Cutting the trityl cation into fragments: lower bounds in the extended Hubbard model

The neutral parent is C₁₉H₁₅, with the SMILES c1ccc([C](c2ccccc2)c2ccccc2)cc1. Its 19 carbons, numbered in that order, have one π orbital each, and the 21 bonds are 1–2–…–11, 12–13–14–15–16–17, 18–19, 1–19, 4–18, 5–12, 6–11 and 12–17. The Hamiltonian is H = −t Σ hᵢⱼ + U Σ nᵢ↑nᵢ↓ + V Σ (nᵢ − 1)(nⱼ − 1), where hᵢⱼ = Σσ (c†ᵢσ cⱼσ + h.c.) hops along a bond. Here t = 1, U = 6 and V = 1 on the bonds, so energies are in units of t.

We bound E₀, the lowest energy of this finite lattice model with 18 π electrons, using interacting pieces of at most six atoms.

Bounds are rounded outwards (lower ones down, upper ones up). Gaps and percentages come from the printed numbers.

From above, the best determinant found, which breaks spin symmetry with |n↑ − n↓| up to 0.85, gives −9.031 and a matrix-product state of bond dimension 200 gives E₀ ≤ −11.754, with a hopping energy of −19.0. For a lower bound, put xᵢ = nᵢ − 1 and qᵢ = xᵢ²/2. Since Σxᵢ = −1, the on-site terms equal 6Σqᵢ − 3, and any multiple μ(Σxᵢ + 1) can be subtracted. If H is cut into pieces, E₀ is at least the sum of their lowest eigenvalues, each taken over all electron numbers N and spins S (Anderson's bound).

Start with the hexagons with linking pieces. A linking piece is a bond that those rings miss, with its neighbours if that makes at most six. Each term is shared equally among those of the six pieces that contain it. Here μ = −1.8, which leaves a constant of −1.2. Like pieces share a row.

piece | how many | N, S | energy ≥
−(h₁₂ + h₁,₁₉ + h₂₃ + h₁₈,₁₉) − 0.5(h₃₄ + h₄,₁₈) + 6(q₁ + q₂ + q₁₉) + 3(q₃ + q₁₈) + 1.5q₄ + 1.8(x₁ + x₂ + x₁₉) + 0.9(x₃ + x₁₈) + 0.45x₄ + x₁x₂ + x₁x₁₉ + x₂x₃ + x₁₈x₁₉ + 0.5(x₃x₄ + x₄x₁₈) | 3 | 6, 0 | −3.106
−0.5(h₃₄ + h₄,₁₈) − (1/3)(h₄₅ + h₅₆ + h₅,₁₂) + 3(q₃ + q₁₈) + 1.5(q₄ + q₆ + q₁₂) + 2q₅ + 0.9(x₃ + x₁₈) + 0.45(x₄ + x₆ + x₁₂) + 0.6x₅ + 0.5(x₃x₄ + x₄x₁₈) + (1/3)(x₄x₅ + x₅x₆ + x₅x₁₂) | 3 | 6, 0 | −1.157

So E₀ ≥ −1.2 − 3×3.106 − 3×1.157 = −13.989. The pieces' ground states disagree: ⟨h₄₅⟩ is 0.50 in {3, 4, 5, 6, 12, 18} but 0.99 in {4, 5, 6, 12, 13, 17} (the symmetry-averaged trial state has 0.82), and ⟨q₄⟩ is 0.054 in {4, 5, 6, 7, 11, 12} but 0.134 in {1, 2, 3, 4, 18, 19} (the trial state has 0.129). Moving a little of a term to the piece where it contributes the higher energy raises the sum.

The next table tunes the shares, then adds a free-electron piece that spans the whole graph (its minimum is −Σ|one-electron levels|), and then lets overlapping pieces trade terms Sᵢ·Sⱼ, xᵢxⱼ and longer hops that cancel in the sum. Each entry has its own tuned μ.

pieces | how many | atoms in each | equal | tuned | free piece | trades | gap/hopping energy | seconds
bonds | 21 | 2 | −27.59 | −27.48 | −21.86 | −21.86 | 53% | 1.1
stars (an atom and its neighbours) | 19 | 3–4 | −16.71 | −14.97 | −14.97 | −14.84 | 16% | 2.4
connected triples | 27 | 3 | −18.09 | −16.57 | −16.36 | −16.20 | 23% | 2.1
hexagons with linking pieces | 6 | 6 | −13.94 | −12.60 | −12.60 | −12.47 | 3.8% | 15
connected sets of four | 40 | 4 | −17.71 | −14.19 | −14.19 | −13.99 | 12% | 6.4
bonds with all their neighbours | 21 | 4–6 | −16.22 | −13.89 | −13.89 | −13.65 | 10% | 16

For the hexagons with linking pieces, the three steps remove 61%, 0% and 6% of the equal shares' gap.

Here is a whole certificate on the hexagons with linking pieces, with the shares from the column “tuned” rounded. Here μ = −1.87, which leaves a constant of −1.13. Copies are images under the symmetries of H. A piece's slack is its mean in the symmetry-averaged trial state less its bound.

piece | copies | N, S | energy ≥ | slack
−(h₁₂ + h₁,₁₉ + h₂₃ + h₁₈,₁₉) − 0.79(h₃₄ + h₄,₁₈) + 6(q₁ + q₂ + q₁₉) + 5.62(q₃ + q₁₈) + 2.83q₄ + 1.87(x₁ + x₂ + x₁₉) + 1.74(x₃ + x₁₈) + 1.13x₄ + x₁x₂ + x₁x₁₉ + x₂x₃ + x₁₈x₁₉ + 0.69(x₃x₄ + x₄x₁₈) | 3 | 5, 1/2 | −2.964 | 0.078
−0.21(h₃₄ + h₄,₁₈) − 0.5h₄₅ − 0.25(h₅₆ + h₅,₁₂) + 0.38(q₃ + q₁₈) + 2.45q₄ + 2q₅ + 0.36(q₆ + q₁₂) + 0.13(x₃ + x₆ + x₁₂ + x₁₈) + 0.48x₄ + (187/300)x₅ + 0.31(x₃x₄ + x₄x₁₈) + 0.48x₄x₅ + 0.26(x₅x₆ + x₅x₁₂) | 3 | 6, 0 | −0.862 | 0.207

So E₀ ≥ −1.13 − 3×2.964 − 3×0.862 = −12.608. The slacks of all copies add up to 0.855, which is this certificate's gap up to rounding, and 73% of that lies in the piece on {3, 4, 5, 6, 12, 18} and its images. The best entry in the table of all the cuts gives −12.47 ≤ E₀ ≤ −11.754.